Building a superpotential for a charge screened by a Gaussian cloud, one function at a time

In the continuum in three dimensions, H = −½∇² + V(r) in atomic units, with V(r) = −erfc(0.1r)/r. Bound the lowest level E with ℓ = 0 and with ℓ = 1 by factorizing H. Errors are relative to the binding energy.

Bounds are rounded outwards (lower ones down, upper ones up). Errors come from the printed numbers, unless stated otherwise.

For ℓ = 0 and any φ(r), let A = d/dr − 1/r + φ. On reduced radial functions H = ½A†A + L, where L = V + ½(φ′ + 2φ/r − φ²), so E ≥ inf L (Barta), as A†A ≥ 0. If the solution of Au = 0 has a finite norm and energy, it gives the upper bound ⟨L⟩. Maximizing inf L is a convex problem. Of 27 candidate terms, each step adds the one that does best and can be rounded and proved in interval arithmetic, with near ties going to the shorter formula. A few of the others, picked by rank, are compared with it, using unrounded and uncertified optima. The tables give each step's bounds, L at a few radii, and the time to round and prove the lower bound. Errors are measured from the middle of the node count's interval.

1. Alone, 1/(5 + r) leaves an error of 22%. Using e^(−0.2r) instead would make it 1.2 times as large, and using a constant instead would make it 1.3 times as large. With φ = 6/(5 + r), L = −erfc(0.1r)/r + 6/(r(5 + r)) − 21/(5 + r)² ≥ −0.472, tightest at r ≈ 0.92. Here u = r (5 + r)⁻⁶.
2. Adding r/(25 + r²) removes 95% of the error. That gain would be 99.6% as large with r e^(−0.2r), 90% with e^(−0.5r) and under 1% with 1/r. With φ = 5.12/(5 + r) + 3.84r/(25 + r²), L = −erfc(0.1r)/r + 5.12/(r(5 + r)) + 5.76/(25 + r²) − 15.6672/(5 + r)² − 19.6608r/((5 + r)(25 + r²)) − 11.2128r²/(25 + r²)² ≥ −0.3922, tightest at r ≈ 0.67 and 2.5. Here u = r (25 + r²)^(−1.92) (5 + r)^(−5.12).
3. Adding a constant removes 85% of the error. That gain would be 72% as large with r/(1 + r²), 56% with 1/(1 + r) and under 1% with 1/r. With φ = 0.61/(5 + r) + 0.42r/(25 + r²) + 0.8814, L = 0.8814/r − 0.38843298 − erfc(0.1r)/r + 0.61/(r(5 + r)) − 0.537654/(5 + r) + 0.63/(25 + r²) − 0.370188r/(25 + r²) − 0.49105/(5 + r)² − 0.2562r/((5 + r)(25 + r²)) − 0.5082r²/(25 + r²)² ≥ −0.38884, tightest at r ≈ 0.67 and 3.0.
4. Adding r/√(1 + r²) removes 81% of the error. That gain would be about as large with r e^(−r). With φ = 0.63/(5 + r) + 0.38r/(25 + r²) + 0.87453 + 0.00662r/√(1 + r²), φ′ = −0.63/(5 + r)² − 0.38(5 + r)(r − 5)/(25 + r²)² + 0.00662/(1 + r²)^(3/2) and L ≥ −0.38838, tightest at r ≈ 0.39 and 1.1.
5. Adding r e^(−0.04r²) removes 51% of the error. That gain would be 87% as large with e^(−0.2r). With φ = 0.653/(5 + r) + 0.59r/(25 + r²) + 0.87 + 0.0066r/√(1 + r²) − 0.007594r e^(−0.04r²), φ′ = −0.653/(5 + r)² − 0.59(5 + r)(r − 5)/(25 + r²)² + 0.0066/(1 + r²)^(3/2) + 0.00030376(2r² − 25)e^(−0.04r²) and L ≥ −0.388324, tightest at r ≈ 0.44, 1.0 and 2.0.

A validated node count gives −0.388269995 < E < −0.388269993.
step | lower | error | upper | error | L(0.2) | L(0.67) | L(1.3) | L(2.4) | L(5) | time
1 | −0.472 | 22% | −0.373 | 3.9% | 0.105 | −0.454 | −0.454 | −0.352 | −0.186 | 10 ms
2 | −0.3922 | 1.0% | −0.388171 | 0.025% | −0.3444 | −0.3922 | −0.3894 | −0.3921 | −0.3437 | 40 ms
3 | −0.38884 | 0.15% | −0.38826972 | 0.000071% | −0.38185 | −0.38884 | −0.38830 | −0.38861 | −0.38659 | 70 ms
4 | −0.38838 | 0.028% | −0.38826958 | 0.00011% | −0.38807 | −0.38836 | −0.38837 | −0.38833 | −0.38480 | 0.1 s
5 | −0.388324 | 0.014% | −0.388269958 | 9.3×10⁻⁶% | −0.387906 | −0.388314 | −0.388319 | −0.388307 | −0.387273 | 0.2 s

Refitting without one term multiplies the final unrounded error by 310 (1/(5 + r)), 4.2 (r/(25 + r²)), 18 (a constant), 11 (r/√(1 + r²)) and 2.0 (r e^(−0.04r²)). At step 5 the dual optimum (uncertified), the lowest-energy distribution that these terms can't rule out, puts probabilities 0.2143, 0.2243, 0.5556, 0.0043 and 0.0015 at r ≈ 0.425, 1.03, 2.02, 9.20 and 29.2. Its ⟨r⟩ ≈ 1.53 and ⟨V⟩ ≈ −0.886 compare with the true 1.50 and −0.886.

For ℓ = 1, L = V + ½(φ′ + 4φ/r − φ²).

1. Alone, 1/(20 + r) leaves an error of 23%. Using e^(−0.05r) instead would make it 1.4 times as large, and using 1/√r instead would make it 5.9 times as large. With φ = 11.6/(20 + r), L = −erfc(0.1r)/r + 23.2/(r(20 + r)) − 73.08/(20 + r)² ≥ −0.0282, tightest at r ≈ 4.0. Here u = r² (20 + r)^(−11.6).
2. Adding r e^(−0.1r) removes 95% of the error. That gain would be 99.8% as large with r/(100 + r²). With φ = 10.07/(20 + r) + 0.0197r e^(−0.1r), L = 0.04925e^(−0.1r) − 0.000985r e^(−0.1r) − erfc(0.1r)/r − 0.000194045r²e^(−0.2r) + 20.14/(r(20 + r)) − 0.198379r e^(−0.1r)/(20 + r) − 55.73745/(20 + r)² ≥ −0.02313, tightest at r ≈ 3.3 and 12. Here u = r² (20 + r)^(−10.07) exp(1.97e^(−0.1r) + 0.197r e^(−0.1r)).
3. Adding r/√(400 + r²) removes 73% of the error. That gain would be 101% as large with a constant (which couldn't be rounded and proved). With φ = 10/(20 + r) + 0.022r e^(−0.1r) − 0.017r/√(400 + r²), φ′ = −10/(20 + r)² + 0.0022(10 − r)e^(−0.1r) − 6.8/(400 + r²)^(3/2) and L ≥ −0.022948, tightest at r ≈ 3.6 and 10.

A validated node count gives −0.022879697 < E < −0.022879696.
step | lower | error | upper | error | L(1) | L(3) | L(5.2) | L(8.4) | L(20) | time
1 | −0.0282 | 23% | −0.02269 | 0.83% | 0.0515 | −0.0257 | −0.0269 | −0.0213 | −0.0169 | 10 ms
2 | −0.02313 | 1.1% | −0.02287872 | 0.0043% | −0.01991 | −0.02310 | −0.02290 | −0.02283 | −0.02074 | 40 ms
3 | −0.022948 | 0.30% | u ∉ L² | – | −0.022480 | −0.022935 | −0.022905 | −0.022912 | −0.01951 | 60 ms

At step 2 the dual optimum (uncertified), the lowest-energy distribution that these terms can't rule out, puts probabilities 0.594 and 0.406 at r ≈ 3.24 and 12.4. Its ⟨r⟩ ≈ 6.96 and ⟨V⟩ ≈ −0.121 compare with the true 5.68 and −0.126.

These factorizations alone put the excitation energy between 0.36532 and 0.36545.